Weighted cluster bounds for the pair-hopping model on the chain of edge-sharing hexagons at n = 1

Spin-½ electrons move on an infinite one-dimensional lattice with sites A, B, C and D in each cell. Each cell's bonds, with the far end's cell offset in brackets, are of two types:
  α (legs): A–B, C–D, B–A(1), D–C(1), with t = 1, W = 0.5
  β (rungs): A–C, with t = 1.5, W = 1.12
Coordination numbers are 3 for A and C, and 2 for B and D.

  H = Σ_bonds [−t T_ij − W P_ij] + Σ_sites (U/2) q_i²,

with T_ij = Σ_σ (c†_iσ c_jσ + h.c.), q_i = n_i − 1 and P_ij = c†_i↑ c†_i↓ c_j↓ c_j↑ + h.c. Here U = 4. There is n = 1 electron per site, and e is the ground-state energy per site. How well do clusters of 2 to 8 sites bound e from below?

Bounds are rounded outwards (lower ones down, upper ones up), and levels are rounded down unless marked “about”. Unless stated otherwise, gaps and percentages come from the printed numbers.

Single bonds. Sharing each site's terms equally among its bonds writes H as a sum of two-site operators h.
  α, 4 per cell (1 = A, 2 = B): h = −T_12 − 0.5 P_12 + (2/3) q_1² + q_2². Its covalent and even ionic singlets form [[0, −2], [−2, 7/6]]. With N = 0 to 4 electrons the lowest levels are 5/3, 5/6 − (1/6)√37 ≥ −0.1805, −1.5, 5/6 − (1/6)√37 ≥ −0.1805 and 5/3.
  β, 1 per cell (1 = A, 2 = C): h = −1.5 T_12 − 1.12 P_12 + (2/3)(q_1² + q_2²). Its covalent and even ionic singlets form [[0, −3], [−3, 16/75]]. The levels are 4/3, −5/6, −2.8953, −5/6 and 4/3.
The minima add, so e ≥ [4 × (−1.5) − 2.8953]/4 ≥ −2.2239.

Upper bounds come from trial states. Uncorrelated sites, filled at random so as to minimize just the on-site terms, have energy 0. A Hartree–Fock state (local spins up to 0.38, hardly any net spin) gives e ≤ −0.7855. Matrix-product states of bond dimension 16, 40 and 100 give e ≤ −0.8499, −0.8652 and −0.8673. A gap is the distance from a lower bound to −0.8673, relative to the energy 0.8673 gained over the uncorrelated sites.

Anderson's clusters. Averaging a ground state over the lattice's symmetries keeps its energy and gives equivalent terms equal means. The equivalent sites are A ~ C and B ~ D. So if a cluster operator h has the same total coefficient, for each type of term, as one cell of H, then 4e = ⟨h⟩, which is at least the lowest level λ of h over all sectors of particle number and Sᶻ. Particle–hole symmetry makes a chemical potential unnecessary. A cluster's means refer to the lowest state of h, or to a mixture if there are several. The table gives the lower bound on e when each total is shared equally, and when the shares are optimized. Sites are named by position, so B1 is site B of cell 1.
row | sites | shape | bonds | largest sector | equal weights | optimized | gap | seconds
(a) | A0 B0 C0 | path | 1α 1β | 9 | −1.6540 | −1.5007 | 73% | <0.1
(b) | A0 B0 C0 D0 | path | 2α 1β | 36 | −1.4988 | −1.4988 | 73% | <0.1
(c) | B0 A1 B1 C1 | star | 2α 1β | 36 | −1.1500 | −1.0314 | 19% | <0.1
(d) | A0 B0 C0 A1 C1 | path | 2α 2β | 100 | −1.2099 | −1.1545 | 33% | 0.1
(e) | A0 B0 A1 B1 C1 | tree | 3α 1β | 100 | −1.2425 | −0.9875 | 14% | 0.2
(f) | A0 B0 C0 D0 A1 C1 | 6-ring | 4α 2β | 400 | −1.1473 | −1.1473 | 32% | 0.1
(g) | A0 B0 A1 B1 C1 A2 | tree | 4α 1β | 400 | −1.3378 | −0.9700 | 12% | 0.5
(h) | A0 B0 C0 D0 A1 B1 C1 | 6-ring, one dangling site | 5α 2β | 1225 | −1.0754 | −0.9709 | 12% | 2
(i) | A0 B0 D0 A1 B1 C1 D1 | tree | 5α 1β | 1225 | −1.1071 | −0.9508 | 9.6% | 1
(j) | A0 B0 C0 D0 A1 B1 C1 D1 | 6-ring, two dangling sites | 6α 2β | 4900 | −1.0418 | −0.9365 | 8.0% | 11
With equal weights (d), (e) and (g) each lose to some smaller cluster. Optimized, (c) with 4 sites beats every equal-weight row. At equal size, optimized (g) beats (f) and (i) beats (h) despite having fewer bonds.

Number the sites as listed, from 1. Row (a) has bonds α 12, β 13. Its optimized weights round to
  h = −4 T_12 − 1.5 T_13 − 2 P_12 − 1.12 P_13 + 4.06 q_1² − 0.06 q_3² + 4 q_2².
With 0, 1, 2, … electrons the lowest levels are about 8.00, −0.17, −6.003, −6.002, −6.003, −0.17, 8.00. The proved minimum gives e ≥ −6.0032/4 = −1.5008. A separate certificate, not shown, has less rounded coefficients, and its own minimum over all particle numbers gives −1.5007.

Row (e) has bonds α 12 23 34, β 35. Its optimized weights round to
  h = −0.13 T_12 − 2.19 T_23 − 1.68 T_34 − 1.5 T_35 − 2.06 P_12 − 0.46 P_23 + 0.52 P_34 − 1.12 P_35 − 0.03 q_1² + 3.91 q_3² + 0.12 q_5² + 3.72 q_2² + 0.28 q_4².
The levels are about 8.00, 1.53, −2.92, −3.80, −3.943, −3.951, −3.943, −3.80, −2.92, 1.53, 8.00. The proved minimum gives e ≥ −3.9506/4 ≥ −0.9877. A separate certificate with less rounded coefficients gives −0.9875.

Row (g) has bonds α 12 23 34 46, β 35. Its optimized weights round to
  h = −0.27(T_12 + T_46)/2 − 3.73(T_23 + T_34)/2 − 1.5 T_35 − 1.75(P_12 + P_46)/2 − 0.25(P_23 + P_34)/2 − 1.12 P_35 − 0.12(q_1² + q_6²)/2 + 3.85 q_3² + 0.27 q_5² + 4(q_2² + q_4²)/2.
The levels are about 8.00, 2.01, −1.98, −3.41, −3.872, −3.878, −3.880, −3.878, −3.872, −3.41, −1.98, 2.01, 8.00. The proved minimum gives e ≥ −3.8803/4 ≥ −0.9701. A separate certificate with less rounded coefficients gives −0.9700.

Row (i) has bonds α 12 24 36 45 67, β 46. In its certificate, h is the sum over rows of the coefficient times the average of the operators.
operators | equal share | mean at equal shares (uncertified) | optimized coefficient, rounded
T_ij on α bonds, total −4:
  T_12 | 1/5 | 1.62 | −0.22
  T_24 | 1/5 | 0.59 | −1.61
  T_36, T_67 | 2/5 | 0.91 | −0.93
  T_45 | 1/5 | 1.13 | −1.24
q_i² on A and C, total 4:
  q_1² | 1/3 | 0.24 | −0.07
  q_4² | 1/3 | 0.39 | 2.56
  q_6² | 1/3 | 0.40 | 1.51
q_i² on B and D, total 4:
  q_2² | 1/4 | 0.28 | 2.84
  q_3², q_7² | 1/2 | 0.14 | 0.32
  q_5² | 1/4 | 0.19 | 0.84
P_ij on α bonds, total −2:
  P_12 | 1/5 | 0.22 | −1.34
  P_24 | 1/5 | 0.05 | −0.51
  P_36, P_67 | 2/5 | 0.09 | −0.39
  P_45 | 1/5 | 0.12 | 0.24
The terms that leave no choice add −1.5 T_46 − 1.12 P_46.
The levels are about 8.00, 3.11, −0.69, −2.34, −3.17, −3.68, −3.800, −3.803, −3.800, −3.68, −3.17, −2.34, −0.69, 3.11, 8.00. The proved minimum gives e ≥ −3.8035/4 ≥ −0.9509. A separate certificate with less rounded coefficients gives −0.9508. Equal weights let ⟨T_12⟩ exceed ⟨T_24⟩ by 1.03, and the optimum brings both to about 1.03.

Reweighting (i) gains 0.1563, or 65% of its gap at equal weights. By the unrounded bounds of separate runs, reweighting only q_i² gives 50% of that gain, only T_ij gives 30% and only P_ij gives 19%. Reweighting all but q_i² gives 33%, all but T_ij gives 85% and all but P_ij gives 99%.

The gap 0.0835 of (i) splits among the terms of H by the difference of their uncertified means:
term | coefficient per site | mean in the bound | in the best trial state | part of the gap
T_ij on α bonds | −1 | 1.035 | 0.870 | 0.165
T_ij on β bonds | −0.375 | 1.062 | 1.225 | −0.061
q_i² on A and C | 1 | 0.344 | 0.340 | −0.004
q_i² on B and D | 1 | 0.223 | 0.203 | −0.020
P_ij on α bonds | −0.5 | 0.100 | 0.075 | 0.013
P_ij on β bonds | −0.28 | 0.122 | 0.154 | −0.009

Result: −0.9365 ≤ e ≤ −0.8673, a gap of 8.0%. The lower bound comes from row (j), by a separate certificate that is not shown. The best mean-field energy found, −0.7855, is too high by 0.0818 to 0.1510.